Six quantum particles joined as a network of 10 bonds: bounds from springs

Six distinguishable particles of mass 1 move in the two-dimensional continuum at zero total momentum. They are bonded along 12, 14, 15, 16, 23, 26, 34, 36, 45, 46, and H = Σpᵢ²/2mᵢ + Σ_bonds v(r), with ħ = 1. Bound the ground-state energy E for v = √r and v = r.

Bounds are rounded outwards (lower ones down, upper ones up), and the constants in their formulas in the safe direction. Percentages come from the printed numbers.

If the kinetic energy is at least Σap², with each p conjugate to its bond, then E is at least the sum of the lowest levels e(a) of ap² + v. The naive split divides each particle's 1/2m equally among its bonds. Any springs kr²/2 on the bonds give a split that wastes nothing: if their ground state has ⟨r²⟩ = D on a bond, then a = kD²/2 and p = Σₗ⟨rₗ·r⟩pₗ/⟨r²⟩ (optimized Hall–Post). In the tables D, a and e are rounded down in turn, and sums count each bond of a row. For k = 1 the normal modes' z = ω² solve (z − 4)(z² − 7z + 9)(z² − 9z + 19) = 0, and are 1.70, 3.38, 4, 5.30, 5.62, so Σω = ΣD ≈ 9.815.
bonds | naive a | D | a
12, 34 | 1/8 + 1/6 = 7/24 | 0.992789 | 0.492814
14 | 1/8 + 1/8 = 1/4 | 0.911165 | 0.415110
15, 45 | 1/8 + 1/4 = 3/8 | 1.069599 | 0.572021
16, 46 | 1/8 + 1/8 = 1/4 | 0.921166 | 0.424273
23 | 1/6 + 1/6 = 1/3 | 1.020171 | 0.520374
26, 36 | 1/6 + 1/8 = 7/24 | 0.958176 | 0.459050

For v = √r, scaling gives e(a) ≥ 1.51575 a^(1/5). The best springs obey k ∝ 1/D^(3/4), solved by iteration (0.06 s) and rounded.
bond | naive e | e at k = 1 | tuned k | D | a | e
12 (×2) | 1.184 | 1.31572 | 0.93 | 1.02285 | 0.48649 | 1.31232
14 | 1.148 | 1.27133 | 1 | 0.93035 | 0.43277 | 1.28197
15 (×2) | 1.245 | 1.35553 | 0.86 | 1.13888 | 0.55773 | 1.34869
16 (×2) | 1.148 | 1.27689 | 1 | 0.93281 | 0.43506 | 1.28332
23 | 1.216 | 1.33011 | 0.91 | 1.05881 | 0.51009 | 1.32482
26 (×2) | 1.184 | 1.29717 | 0.96 | 0.98095 | 0.46188 | 1.29877
Summing over bonds gives E ≥ 11.886 (naive), 13.09206 (k = 1) and 13.09299 (tuned k). Parabolas α + 0.36 kr²/2 that touch v lie above it, so envelope theory gives Σα + Σω ≤ 8.545 + 9.505 × √0.36, and E ≤ 14.248. A Gaussian with variances sD has ⟨H⟩ ≤ 2.3761/s + 10.812 s^(1/4), so E ≤ 13.172 at s = 0.902. Write it as exp(−ρ²/4s). Any function of this hyperradius ρ sees at most −0.95044∇² + 6.1969 √ρ in 10 dimensions, the operator that reproduces those terms, so E ≤ 13.150. A sum of 50 Gaussians reaches 13.127 (14 s).
Thus 13.09299 ≤ E ≤ 13.127. Relative to the best upper bound, the three splits fall short by 9.5%, 0.27% and 0.26%, and the envelope misses by 8.5%. Tuning the springs closes 3% of the gap left at k = 1.

For v = r, scaling gives e(a) ≥ 1.73721 a^(1/3). The best springs obey k ∝ 1/√D, solved by iteration (0.05 s) and rounded.
bond | naive e | e at k = 1 | tuned k | D | a | e
12 (×2) | 1.152 | 1.37218 | 0.96 | 1.010838 | 0.490460 | 1.36999
14 | 1.094 | 1.29590 | 1 | 0.923061 | 0.426020 | 1.30716
15 (×2) | 1.252 | 1.44208 | 0.91 | 1.112312 | 0.562943 | 1.43441
16 (×2) | 1.094 | 1.30537 | 1 | 0.928587 | 0.431136 | 1.31237
23 | 1.204 | 1.39730 | 0.94 | 1.045226 | 0.513473 | 1.39109
26 (×2) | 1.152 | 1.34010 | 0.97 | 0.973542 | 0.459675 | 1.34071
Summing over bonds gives E ≥ 11.598 (naive), 13.61266 (k = 1) and 13.61321 (tuned k). Parabolas α + 1.05 kr²/2 that touch v lie above it, so envelope theory gives Σα + Σω ≤ 4.956 + 9.617 × √1.05, and E ≤ 14.811. A Gaussian with variances sD has ⟨H⟩ ≤ 2.40417/s + 12.5381 √s, so E ≤ 13.664 at s = 0.528. Functions of its hyperradius see at most −0.961668∇² + 4.06510 ρ in 10 dimensions, so E ≤ 13.650. A sum of 50 Gaussians reaches 13.635 (13 s).
Thus 13.61321 ≤ E ≤ 13.635. Relative to the best upper bound, the three splits fall short by 15%, 0.16% and 0.16%, and the envelope misses by 8.6%. Tuning the springs closes 2% of the gap left at k = 1.